C₂¹¹⁺ at a bond length of 0.1, lowest σu state: a lower bound from the local energy, built term by term

An electron moves around two fixed nuclei on the z axis: A, of charge 6, at z = −0.05, and B, of charge 6, at z = 0.05. Its distances are a from A and b from B. E is the lowest level with angular momentum 0 about the z axis that is odd in z. In atomic units, without the constant Coulomb energy between A and B,
  H = −∇²/2 + V, with V = −6/a − 6/b.
A large variational calculation gives E ≈ −18.8752 (computed), and the continuum for this symmetry starts at 0. The task is to prove a lower bound without a basis set.

Use the prolate spheroidal coordinates λ = 10(a + b) and μ = 10(a − b), and let p = λ² − μ², so that λ ≥ 1, −1 ≤ μ ≤ 1 and V = −240λ/p. The lowest state is unique and has no nodes beyond those that its symmetry forces, so it is χ times a function of λ and μ that is even in μ, where χ = z. As ∇²χ = 0, ∇²(χf) = χΔf, where Δf = ∇²f + 2∇χ·∇f/χ. Then
  |∇λ|² = 400(λ² − 1)/p, |∇μ|² = 400(1 − μ²)/p, ∇λ·∇μ = 0, Δλ = 1600λ/p − 800/(λp), Δμ = 800/(μp) − 1600μ/p.

The local energy of φ = χ exp(−S) is
  W = Hφ/φ = V + ΔS/2 − |∇S|²/2.
For any state ψ of this form, integration by parts gives ⟨ψ|H − W|ψ⟩ = ∫|∇ψ − ψ∇φ/φ|²/2 ≥ 0, so E ≥ inf W (Barta's inequality). Here S must be finite inside the region. It may have cusps, but no kink across a surface, which would add a delta function to W. W is concave in the coefficients of S, so optimizing them is a convex problem with one constraint for each configuration, and only a few constraints are active. Adding a multiple of f to S changes W at the rate Δf/2 − ∇S·∇f. It can raise the best bound by at most its coefficient times the sum of these rates, weighted by the active constraints' Lagrange multipliers. Limits are for ε → 0⁺. Where W diverges, the constraint is that its leading coefficient is not negative, and the rates are those of that coefficient. The rates use the printed coefficients. Multipliers and optimized values are only computed. The multipliers add up to 1, apart from those where W diverges, and negligible ones are left out. “Proved” means that W ≥ the bound, with its denominators cleared, was verified rigorously for all configurations by Bernstein subdivision. Proved bounds are rounded down, and the gaps and their percentages come from the bounds and E as printed.

Start with S = αλ, for which
  W = −400α/(λp) − 200α²(λ² − 1)/p + 80(10α − 3)λ/p.
With α = 0.6, E ≥ −72 is proved, which leaves a gap of 53 to the computed E.
At the optimum, the active constraints are:
  (1) λ = 1/ε + 1, μ = 0 (far away, in the midplane): W → −200α², multiplier 1
  (2) λ = 1 + ε, μ = 1 (at B): εW → 200α − 120, multiplier 1.2

Each new term comes from a scan of simple ones, with constants sized from the variational wave function. Every candidate in turn is added, with all the coefficients roughly optimized, and one is picked by how much of the gap it closes, with a penalty for a long Δf. The other candidates shown are sampled afterwards, favouring those that gain, but leaving out any that beat it or nearly tie. Pairs of the candidates shown are tried too, though some may be skipped. A pair is kept only if it looks clearly better than those tried that include the term picked and have no tiny coefficient. The search also tries dropping a term that it added earlier, or changing any constant in it. These tries are reported only when they are adopted.

Round 1. About 25 candidates are tried for a term βf, including these:
  f = ln(10 + λ + μ) + ln(10 + λ − μ), Δf = (−800/(λ(10 + λ + μ)) + 800/(μ(10 + λ + μ)) + 1600(λ − μ)/(10 + λ + μ) + 400(μ² − λ²)/(10 + λ + μ)² − 800/(λ(10 + λ − μ)) − 800/(μ(10 + λ − μ)) + 1600(λ + μ)/(10 + λ − μ) + 400(μ² − λ²)/(10 + λ − μ)²)/p.
  f = μ², Δf = 800(3 − 5μ²)/p.
  f = μ⁶, Δf = 2400(7μ⁴ − 9μ⁶)/p.
  f = λμ², Δf = 800(3λ − μ²/λ − 3λμ²)/p.
  f = ln(λ), Δf = 400(3 − 1/λ²)/p.
  f = 1/λ², Δf = −800(1/λ⁴ + 1/λ²)/p.
  f = μ²/(2 + μ²), Δf = (800(3 − 5μ²)/(2 + μ²) + 800(9μ⁴ − 7μ²)/(2 + μ²)² + 3200(μ⁴ − μ⁶)/(2 + μ²)³)/p.
With all the coefficients optimized again:
  f | rates at (1), (2) | weighted sum | best β | bound
  ln(10 + λ + μ) + ln(10 + λ − μ) | 0, 40 | 48 | 4.0 | −25
  μ² | 0, −400 | −480 | −0.029 | −59
  μ⁶ | 0, −1200 | −1400 | −0.010 | −64
  λμ² | 0, −200 | −240 | −0.039 | −63
  ln(λ) | 0, 200 | 240 | 0.31 | −20
  1/λ² | 0, −400 | −480 | −0.49 | −23
  μ²/(2 + μ²) | 0, −89 | −110 | −0.082 | −64
Keep ln(λ), so that S = αλ + β ln(λ).
With β = 0.31 and α = 0.29, E ≥ −20.03 is proved, which leaves a gap of 1.2.
At the optimum, the active constraints are:
  (1) λ = 6.3, μ = 1 (on the axis, 0.27 from B): multiplier 1
  (2) λ = 1 + ε, μ = 1 (at B): εW → 200α + 200β − 120, multiplier 0.03
Constraint (1) lies on μ = 1, where
  W = −200β/λ² − 400β/(λ²(λ² − 1)) − 400α/(λ(λ² − 1)) + 800β/(λ² − 1) + 80(10α − 3)λ/(λ² − 1) − 200(β/λ + α)².

Round 2. About 25 candidates are tried for a term γf, including these:
  f = μ²/(2 + μ²).
  f = λ², Δf = 800(5λ² − 3)/p. It makes ε²W → −800γ² at λ = 1/ε + 1, μ = 0, so γ = 0.
  f = ln(2 + μ²), Δf = (800(3 − 5μ²)/(2 + μ²) + 1600(μ⁴ − μ²)/(2 + μ²)²)/p.
  f = μ⁶.
  f = 1/λ².
With all the coefficients optimized again:
  f | rates at (1), (2) | weighted sum | best γ | bound
  μ²/(2 + μ²) | −4.6, −89 | −7.3 | −0.026 | −19.84
  ln(2 + μ²) | −6.9, −130 | −11 | −0.023 | −19.78
  μ⁶ | −62, −1200 | −98 | −0.0031 | −19.84
  1/λ² | 0.82, −400 | −11 | −0.15 | −19.30
Keep 1/λ², so that S = αλ + β ln(λ) + γ/λ².
With γ = −0.15, β = 0.15 and α = 0.304, E ≥ −19.31 is proved, which leaves a gap of 0.43.
At the optimum, the active constraints are:
  (1) λ = 7.1, μ = 1 (on the axis, 0.31 from B): multiplier 0.96
  (2) λ = 1.8, μ = 1 (on the axis, 0.040 from B): multiplier 0.04

Round 3. About 25 candidates are tried for a term δf, including these:
  f = μ⁶.
  f = μ⁴/λ², Δf = 800(10μ²/λ² − μ⁴/λ⁴ − 15μ⁴/λ²)/p.
  f = μ²/λ, Δf = 2400(1/λ − 2μ²/λ)/p.
  f = λμ².
  f = μ²/(20 + λ), Δf = (800(3 − 5μ²)/(20 + λ) + 800μ²/(λ(20 + λ)²) − 1600λμ²/(20 + λ)² + 800μ²(λ² − 1)/(20 + λ)³)/p.
  f = μ².
  f = λ/(10 + λ), Δf = (−800/(λ(10 + λ)) + 1600λ/(10 + λ) + 800(2 − 3λ²)/(10 + λ)² + 800(λ³ − λ)/(10 + λ)³)/p.
With all the coefficients optimized again:
  f | rates at (1), (2) | weighted sum | best δ | bound
  μ⁶ | −49, −1100 | −91 | −0.0030 | −19.14
  μ⁴/λ² | −0.078, −230 | −9.3 | −0.016 | −19.19
  μ²/λ | −0.83, −240 | −10 | −0.016 | −19.14
  λμ² | −130, −270 | −140 | −0.0012 | −19.15
  μ²/(20 + λ) | −0.55, −17 | −1.2 | −0.20 | −19.05
  μ² | −16, −360 | −30 | −0.0095 | −19.02
  λ/(10 + λ) | −1.4, 24 | −0.38 | −0.43 | −19.18
Keep μ², so that S = αλ + β ln(λ) + γ/λ² + δμ².
With δ = −0.0095, γ = −0.15, β = 0.136 and α = 0.301, E ≥ −19.018 is proved, which leaves a gap of 0.14.
At the optimum, the active constraints are:
  (1) λ = 7.2, μ = 0.79 (0.32 from B): multiplier 0.89
  (2) λ = 7.2, μ = 0.68 (0.33 from B): multiplier 0.06
  (3) λ = 1.8, μ = 0.77 (0.052 from B): multiplier 0.05

Round 4. About 20 candidates are tried for a term ηf, including these:
  f = μ²/(2 + μ²).
  f = ln(10 + λ + μ) + ln(10 + λ − μ).
  f = λ/(10 + λ).
  f = λ². It makes ε²W → −800η² at λ = 1/ε + 1, μ = 0, so η = 0.
  f = λ/(20 + λ), Δf = (−800/(λ(20 + λ)) + 1600λ/(20 + λ) + 800(2 − 3λ²)/(20 + λ)² + 800(λ³ − λ)/(20 + λ)³)/p.
The rates are left out, because not all their weighted sums are reliable.
With all the coefficients optimized again:
  f | best η | bound
  μ²/(2 + μ²) | no gain (meaning under about 1% of what is left to gain)
  ln(10 + λ + μ) + ln(10 + λ − μ) | −0.094 | −18.966
  λ/(10 + λ) | −0.42 | −18.905
  λ/(20 + λ) | −0.40 | −18.946
Keep λ/(10 + λ), so that S = αλ + β ln(λ) + γ/λ² + δμ² + ηλ/(10 + λ).
With η = −0.42, δ = −0.00944, γ = −0.08, β = 0.2038 and α = 0.30505, E ≥ −18.906 is proved, which leaves a gap of 0.031.
The search went further, but those steps are left out, as each gained little or was not proved.

In all, S = 0.30505λ + 0.2038 ln(λ) − 0.08/λ² − 0.00944μ² − 0.42λ/(10 + λ)
gives E ≥ −18.906. The gap is 0.058% of the first one, and 0.16% of the binding energy. Optimized, all the terms give −18.905, and leaving out one that was added earlier would give:
  without ln(λ): −19.27
  without 1/λ²: −19.14
  without μ²: −19.18